A particle in a wavy disc with the harmonics 3 and 4

A hard wall follows (ρ cos t, ρ sin t), with ρ = 1 + 0.1 cos 3t + 0.05 cos 4t. Bound the lowest eigenvalue λ of the continuum −∇² inside.

Bounds, including those on the sums u and v, are rounded outwards (lower ones down, upper ones up). Percentages come from the printed bounds.

The area is 1.00625π, so Faber–Krahn gives λ ≥ 5.747. In polar coordinates, these two sums solve −∇²ψ = k²ψ exactly, for k = 2.4 and 2.5:

u = J₀(2.4r) − 0.02 J₁(2.4r) cos θ − 0.01 J₂(2.4r) cos 2θ + 0.62 J₃(2.4r) cos 3θ + 0.91 J₄(2.4r) cos 4θ − 0.27 J₅(2.4r) cos 5θ − 3.4 J₆(2.4r) cos 6θ
v = J₀(2.5r) − 0.06 J₁(2.5r) cos θ + 0.02 J₂(2.5r) cos 2θ + 0.59 J₃(2.5r) cos 3θ + 0.74 J₄(2.5r) cos 4θ − 0.24 J₅(2.5r) cos 5θ − 2.5 J₆(2.5r) cos 6θ

Along the part of the wall that symmetry doesn't repeat, with each term rounded to three decimals and left out if that gives zero:

t | r | u on the wall | v on the wall
0° | 1.150 | −0.168 − 0.008 − 0.005 + 0.164 + 0.093 − 0.008 − 0.025 = 0.043 | −0.215 − 0.023 + 0.010 + 0.169 + 0.086 − 0.009 − 0.023 = −0.005
15° | 1.096 | −0.111 − 0.009 − 0.004 + 0.106 + 0.040 − 0.002 = 0.020 | −0.160 − 0.025 + 0.008 + 0.109 + 0.037 − 0.002 = −0.033
30° | 0.975 | 0.034 − 0.009 − 0.002 − 0.027 + 0.003 + 0.010 = 0.009 | −0.017 − 0.027 + 0.004 − 0.025 + 0.004 + 0.009 = −0.052
45° | 0.879 | 0.161 − 0.008 − 0.064 − 0.037 + 0.002 = 0.054 | 0.111 − 0.024 − 0.068 − 0.035 + 0.002 = −0.014
60° | 0.875 | 0.167 − 0.006 + 0.002 − 0.090 − 0.018 − 0.001 − 0.005 = 0.049 | 0.117 − 0.017 − 0.004 − 0.094 − 0.017 − 0.001 − 0.005 = −0.021
75° | 0.954 | 0.061 − 0.003 + 0.004 − 0.078 + 0.025 − 0.003 = 0.006 | 0.010 − 0.008 − 0.007 − 0.082 + 0.023 − 0.004 = −0.068
90° | 1.050 | −0.058 + 0.004 + 0.069 + 0.015 = 0.030 | −0.108 − 0.009 + 0.064 + 0.014 = −0.039
105° | 1.096 | −0.111 + 0.002 + 0.004 + 0.106 + 0.040 + 0.006 = 0.047 | −0.160 + 0.007 − 0.008 + 0.109 + 0.037 + 0.007 = −0.008
120° | 1.075 | −0.087 + 0.005 + 0.002 + 0.144 − 0.037 + 0.003 − 0.017 = 0.013 | −0.137 + 0.013 − 0.005 + 0.149 − 0.035 + 0.003 − 0.016 = −0.028
135° | 1.021 | −0.023 + 0.007 + 0.091 − 0.063 − 0.003 = 0.009 | −0.074 + 0.021 + 0.094 − 0.058 − 0.004 = −0.021
150° | 0.975 | 0.034 + 0.009 − 0.002 − 0.027 − 0.003 + 0.010 = 0.021 | −0.017 + 0.027 + 0.004 − 0.025 − 0.004 + 0.009 = −0.006
165° | 0.954 | 0.061 + 0.010 − 0.004 − 0.078 + 0.025 + 0.001 = 0.015 | 0.010 + 0.030 + 0.007 − 0.082 + 0.023 + 0.001 = −0.011
180° | 0.950 | 0.066 + 0.011 − 0.004 − 0.109 + 0.049 + 0.003 − 0.009 = 0.007 | 0.016 + 0.032 + 0.009 − 0.114 + 0.046 + 0.004 − 0.008 = −0.015

A fine grid with a bound on the second derivative proves u ≥ 0.0034 and v ≤ −0.0045 on the whole wall. As v(0) = 1, a nodal domain of v lies inside, so λ ≤ 2.5² = 6.25. If u were negative somewhere inside, that nodal domain would have the level 2.4², and so by Faber–Krahn an area of at least 1.004π. For r ≤ 0.1, |Jₘ(x)| ≤ (x/2)ᵐ/m! gives u ≥ J₀(0.24) − 0.003 > 0. The remaining area 0.99625π is too small. So u is positive, and by Barta λ ≥ 2.4² = 5.76. Linear programs for the coefficients, which must leave a margin for the gaps in the grid, give:

highest order | lower | upper | gap/upper | time
0 | 4.37 | 7.75 | 44% | 0.1 s
1 | 4.69 | 7.19 | 35% | 0.3 s
2 | 4.75 | 7.09 | 33% | 0.4 s
4 | 5.78 | 6.21 | 6.9% | 0.4 s
7 | 5.90 | 6.09 | 3.1% | 0.6 s
11 | 5.965 | 6.028 | 1.0% | 0.8 s
17 | 5.987 | 6.006 | 0.32% | 1.1 s

The best lower bound, 5.987, beats Faber–Krahn by 4.2%.